How many s, p and d electrons does La⁴⁵⁺ have?

La⁴⁵⁺ (magnesium-like lanthanum) has 12 electrons and a fixed nucleus, with H = Σᵢ(−½∇ᵢ² − 57/rᵢ) + W (continuum, nonrelativistic, atomic units), where W sums 1/rᵢⱼ over 66 pairs. Let n count the electrons with orbital angular momentum l. Bound ⟨n⟩ in an exact ground state, of energy E.

Bounds are rounded outwards (lower ones down, upper ones up). The gap and percentages come from the printed numbers.

The Hartree–Fock determinant [Ne] 3s² ¹S gives E ≤ −6278.0. So for any number t, a lower bound L on H + tn gives, in the ground state, t⟨n⟩ ≥ L − E ≥ L + 6278.0. Smearing the 12 electrons to Gaussians of width s lowers their repulsion, and their difference from a screening charge (charges q shaped like exp(−r²/a²)) has a positive Coulomb energy. Dropping that square gives Onsager's inequality W ≥ Σᵢu(rᵢ) − D, with u(r) = maxₛ[Σq erf(r/√(a² + s²))/r − 1/(√(2π)s)] and D = ΣΣqq′/√(π(a² + a′²)). That leaves independent electrons, whose lowest levels we add up. At t = 0, (q, a) = (1.8, 0.027), (6.6, 0.081), (3.5, 0.21) gives D ≤ 592.08 (the unrounded sum of self-energies near 47.9, 215, 23.3 and cross terms near 157, 33.6, 116). At a few radii, with one term for each Gaussian and the smeared electron's self-energy last, adding the terms as rounded:

r | best s | u(r) | screened charge 57 − ru
0.02 | 0.020 | 54 + 88 + 19 − 20 = 141 | 54.2
0.05 | 0.030 | 33.1 + 77.5 + 18.3 − 13.3 = 115.6 | 51.2
0.1 | 0.048 | 17.8 + 57.2 + 17.1 − 8.3 = 83.8 | 48.6
0.2 | 0.094 | 9.0 + 32.3 + 13.7 − 4.2 = 50.8 | 46.8
0.5 | 0.25 | 3.58 + 13.11 + 6.79 − 1.60 = 21.88 | 46.1

Lower bounds on the filled levels of −½∇² − 57/r + u are 1s² −1489.94, 2s² −322.38, 2p⁶ −313.65, 3s² −132.85, so E ≥ −5772.24 − 592.08 ≥ −6364.4. That gap, 86.4 or 1.4% of the upper bound's size, gets divided by t, so t can't be small, while a large t distorts the atom.

The term tn shifts every level of one l by t, so t > 0 bounds the count from below and t < 0 from above. Each time the screening is refitted and the levels are refilled. An l that the determinant leaves empty is only lowered. The table has the best t of a round series, and, if that gives information, a smaller and a larger one.

l | t | L | count
s | 100 | −5957.9 | ≥ 3.2
s | 200 | −5569.7 | ≥ 3.5
s | 500 | −4969.7 | ≥ 2.6
s | −100 | −6964.4 | ≤ 6.9
s | −200 | −7564.4 | ≤ 6.5
s | −500 | −10671.3 | ≤ 8.8
p | 100 | −5764.4 | ≥ 5.1
p | 200 | −5190.0 | ≥ 5.4
p | 500 | −5187.0 | ≥ 2.1
p | −100 | −7157.9 | ≤ 8.8
p | −200 | −7969.7 | ≤ 8.5
p | −500 | −10969.7 | ≤ 9.4
d | −70 | −6487.6 | ≤ 3.0
d | −150 | −6647.7 | ≤ 2.5
d | −300 | −7755.1 | ≤ 5.0

With the s levels raised by 200, (q, a) = (1.8, 0.028), (5.1, 0.075), (5, 0.22) gives D ≤ 528.83 and, per electron, the lower bounds 1s² −1298.86, 2p⁶ −319.55, 3p⁴ −131.45, so H + tn ≥ −5040.82 − 528.83 ≥ −5569.7. Compared with t = 0, the filling has 4 more in 3p, with 2 fewer in 2s and 2 fewer in 3s. Hence the s count is ≥ (−5569.7 + 6278.0)/200 ≥ 3.5.

With the p levels raised by 200, (q, a) = (1.8, 0.028), (3.7, 0.091), (6.5, 0.22) gives D ≤ 435.25 and, per electron, the lower bounds 1s² −1518.25, 2s² −335.06, 3s² −136.18, 3d⁶ −129.29, so H + tn ≥ −4754.72 − 435.25 ≥ −5190.0. Compared with t = 0, the filling has 6 more in 3d, with 6 fewer in 2p. Hence the p count is ≥ (−5190.0 + 6278.0)/200 ≥ 5.4.

With the d levels lowered by 150, (q, a) = (1.8, 0.027), (6.6, 0.083), (3.6, 0.18) gives D ≤ 614.99 and, per electron, the lower bounds 1s² −1488.10, 2s² −320.30, 2p⁶ −311.52, 3d² −273.37, so H + tn ≥ −6032.66 − 614.99 ≥ −6647.7. Compared with t = 0, the filling has 2 more in 3d, with 2 fewer in 3s. Hence the d count is ≤ (−6647.7 + 6278.0)/(−150) ≤ 2.5.

Taking the best rows, and that each count lies between 0 and 12:

l | determinant | certified
s | 2 + 2 + 2 | 3.5 to 6.5
p | 6 | 5.4 to 8.5
d | 0 | 0.0 to 2.5

The lower bounds account for 8.9 of the 12 electrons, or 74%. The table shows a positive mean count for s and p, and leaves that open for d.